Casimir bounds for Cu₆Ni₃ as a triangle of triangles

Sites 1, 3, 4, 6, 7, 9 are Cu²⁺ (s = 1/2); sites 2, 5, 8 are Ni²⁺ (s = 1). H = Σ J Sᵢ·Sⱼ over 12 bonds (model values, cm⁻¹):
J = 40 on 1–3, 4–6, 7–9
J = 30 on 1–9, 3–4, 6–7
J = 20 on 1–2, 2–3, 4–5, 5–6, 7–8, 8–9
Bound E₀, the lowest of its 1728 energies, by splitting H into solvable pieces.

Bounds are rounded outwards (lower ones down, upper ones up). Gaps, the slack and its shares come from the printed numbers.

If H is a sum of pieces, E₀ is at least the sum of their lowest eigenvalues. S(A) sums the spins on the sites A, so S(A)² = Σ s(s+1) + 2Σ Sᵢ·Sⱼ. Two such spins of sizes a and b, coupled to c (written a ⊗ b → c), have S(A)·S(B) = [c(c+1) − a(a+1) − b(b+1)]/2. Images are under the 6 symmetries generated by (1 3)(4 9)(5 8)(6 7) and (1 4 7)(2 5 8)(3 6 9).

Minimizing each bond, E₀ ≥ −6×20×(1/2)×(1 + 1) − 3×40×(1/2)×(1/2 + 1) − 3×30×(1/2)×(1/2 + 1) = −277.5. That would need S₁·S(2,3,9) = −1 − 2×0.75 = −2.5, below its minimum −1.5.

A star is a site with some of its neighbours. A linear program shares the couplings among stars:
  15 S₁·S(2,3,9) ≥ −15×(1/2)×(2 + 1) = −22.5; likewise S₃·S(1,2,4), S₄·S(3,5,6), S₆·S(4,5,7), S₇·S(6,8,9) and S₉·S(1,7,8)
  5 S₁·S(2,3) ≥ −5×(1/2)×(3/2 + 1) = −6.25; likewise S₃·S(1,2), S₄·S(5,6), S₆·S(4,5), S₇·S(8,9) and S₉·S(7,8)
Pairs in several pieces get their full J: 15 + 5 = 20 on 1–2; 2×15 + 2×5 = 40 on 1–3; 2×15 = 30 on 1–9 (and pairs equivalent by symmetry). So E₀ ≥ −6×22.5 − 6×6.25 = −172.5. Triangles such as S(1,2,3)² gain nothing.

S(A)², S(B)² and S(A)·S(B) commute, so mixed pieces are solvable too, bonded or not:
  (45/158) S₁·S(2,3,6,9) + (9/316) S(2,3,6,9)² is least at 1/2 ⊗ 5/2 → 2: (45/158)×(−7/4) + (9/316)×(35/4) = −315/1264 [6 images]
  −(45/158) S(1,2)·S(4,6,7) + (15/316) S(1,2)² + (45/316) S(4,6,7)² is least at 3/2 ⊗ 3/2 → 3: −(45/158)×(9/4) + (15/316)×(15/4) + (45/316)×(15/4) = 45/632 [6 images]
  (420/79) S(1,3)·S(2,4,9) + (630/79) S(1,3)² is least at 1 ⊗ 2 → 1: (420/79)×(−3) + (630/79)×2 = 0 [3 images]
  (720/79) S₁·S(2,3,9) + (90/79) S(2,3,9)² is least at 1/2 ⊗ 2 → 3/2: (720/79)×(−3/2) + (90/79)×6 = −540/79 [6 images]
  −(162/79) S₁·S(4,7,8) + (81/316) S(4,7,8)² is least at 1/2 ⊗ 2 → 5/2: −(162/79)×1 + (81/316)×6 = −81/158 [6 images]
  (185/79) S₂·S(1,3) + (185/79) S(1,3)² is least at 1 ⊗ 1 → 0: (185/79)×(−2) + (185/79)×2 = 0 [3 images]
  −(615/158) S₁·S₄ ≥ −(615/158)×(1/2)×(1/2) = −615/632; likewise S₁·S₇, S₃·S₆, S₃·S₉, S₄·S₇ and S₆·S₉
Pairs in several pieces get their full J: 720/79 + 420/79 + 185/79 + 180/79 + 81/158 + 45/158 + 15/158 + 9/158 = 20 on 1–2; 1260/79 + 2×720/79 + 370/79 + 4×45/158 = 40 on 1–3; 420/79 + 180/79 + 81/158 + 45/158 + 3×9/158 − 2×45/158 − 2×162/79 − 615/158 = 0 on 1–4; 81/158 + 9/158 − 2×45/158 = 0 on 1–5; 2×45/158 − 2×45/158 = 0 on 1–6; 180/79 + 9/158 − 45/158 − 162/79 = 0 on 1–8; 2×720/79 + 2×420/79 + 4×45/158 = 30 on 1–9 (and pairs equivalent by symmetry). Subtract the squares' s(s+1) terms, (12957/158)×(3/4) + (1395/158)×2 = 50031/632. So E₀ ≥ −6×315/1264 + 6×45/632 − 6×540/79 − 6×81/158 − 6×615/632 − 50031/632 = −20565/158.

Any state's mean energy bounds E₀ from above. A collinear state with 3, 6, 9 down frustrates 1–2, 4–5, 7–8 and gives −6×10 − 3×7.5 + 3×10 = −52.5. In a coupled state Sᵢ acts as gᵢS(A) (projection theorem), with g = 1 at first. Joining A to B adds the energy K times the product S(A)·S(B), where K = Σ J gᵢgⱼ over the bonds between them:
  S₅ with S₆, 1 ⊗ 1/2 → 1/2: product (0.75 − 2 − 0.75)/2 = −1, K = 20, energy −20; g scales by (2 − 1)/0.75 = 4/3 and −1/3.
  S₇ with S₈, 1/2 ⊗ 1 → 1/2: product (0.75 − 0.75 − 2)/2 = −1, K = 20, energy −20; g scales by (0.75 − 1)/0.75 = −1/3 and 4/3.
  S₃ with S(5,6), 1/2 ⊗ 1/2 → 1: product (2 − 0.75 − 0.75)/2 = 0.25, K = 0, energy 0; g scales by 1/2 and 1/2.
  S₁ with S(7,8), 1/2 ⊗ 1/2 → 1: product (2 − 0.75 − 0.75)/2 = 0.25, K = 0, energy 0; g scales by 1/2 and 1/2.
  S(1,7,8) with S₉, 1 ⊗ 1/2 → 1/2: product (0.75 − 2 − 0.75)/2 = −1, K = 30×(1/2) + 40×(−1/6) + 20×(2/3) = 65/3, energy −65/3; g scales by (2 − 1)/0.75 = 4/3 and −1/3.
  S(3,5,6) with S₄, 1 ⊗ 1/2 → 1/2: product (0.75 − 2 − 0.75)/2 = −1, K = 30×(1/2) + 20×(2/3) + 40×(−1/6) = 65/3, energy −65/3; g scales by (2 − 1)/0.75 = 4/3 and −1/3.
  S₂ with S(3,4,5,6), 1 ⊗ 1/2 → 1/2: product (0.75 − 2 − 0.75)/2 = −1, K = 20×(2/3) = 40/3, energy −40/3; g scales by (2 − 1)/0.75 = 4/3 and −1/3.
  S(1,7,8,9) with S(2…6), 1/2 ⊗ 1/2 → 0: product (0 − 0.75 − 0.75)/2 = −0.75, K = 20×(2/3)×(4/3) + 40×(−2/9)×(2/3) + 30×(−2/9)×(2/27) = 920/81, energy −230/27.
So E₀ ≤ −2×20 − 2×65/3 − 40/3 − 230/27 = −2840/27, with S = 0.

method | certified E₀ | relative gap to −116.35
12 bonds | ≥ −277.50 | 139%
+ 27 stars | ≥ −172.50 | 48%
+ 3 triangles | ≥ −172.50 | 48%
36 pieces as above | ≥ −130.16 | 12%
SDP, ⟨O†O⟩ ≥ 0 for O linear in the spins (8 moments, <0.1 s) | ≥ −187.51 | 61%
SDP, O quadratic (97 moments, <0.1 s) | ≥ −120.48 | 3.5%
collinear | ≤ −52.50 | 55%
coupled | ≤ −105.18 | 9.6%
diagonalization (blocks ≤ 105, <0.1 s) | −116.36 to −116.35 | 0

Uncertified ⟨Sᵢ·Sⱼ⟩, averaged over images, in the ground state (coupled state in brackets): −0.531 (−0.778) on 1–2, −0.076 (0.148) on 1–3, −0.483 (−0.329) on 1–9. The last split's slack, −116.35 + 130.16 = 13.81, divides among its pieces by how far their means in that state (from unrounded correlations) exceed their minima:
piece | mean | minimum | share with images
−(615/158) S₁·S₄ | −0.26 | −615/632 | 31%
(720/79) S₁·S(2,3,9) + (90/79) S(2,3,9)² | −6.415 | −540/79 | 18%
−(162/79) S₁·S(4,7,8) + (81/316) S(4,7,8)² | −0.14 | −81/158 | 16%
(185/79) S₂·S(1,3) + (185/79) S(1,3)² | 0.67 | 0 | 15%
(420/79) S(1,3)·S(2,4,9) + (630/79) S(1,3)² | 0.66 | 0 | 14%
−(45/158) S(1,2)·S(4,6,7) + (15/316) S(1,2)² + (45/316) S(4,6,7)² | 0.157 | 45/632 | 4%
(45/158) S₁·S(2,3,6,9) + (9/316) S(2,3,6,9)² | −0.214 | −315/1264 | 2%

Diagonalization finds S = 0 for the ground state. It puts other total spins, led by 1, above −114.24, so at least 2.11 cm⁻¹ higher.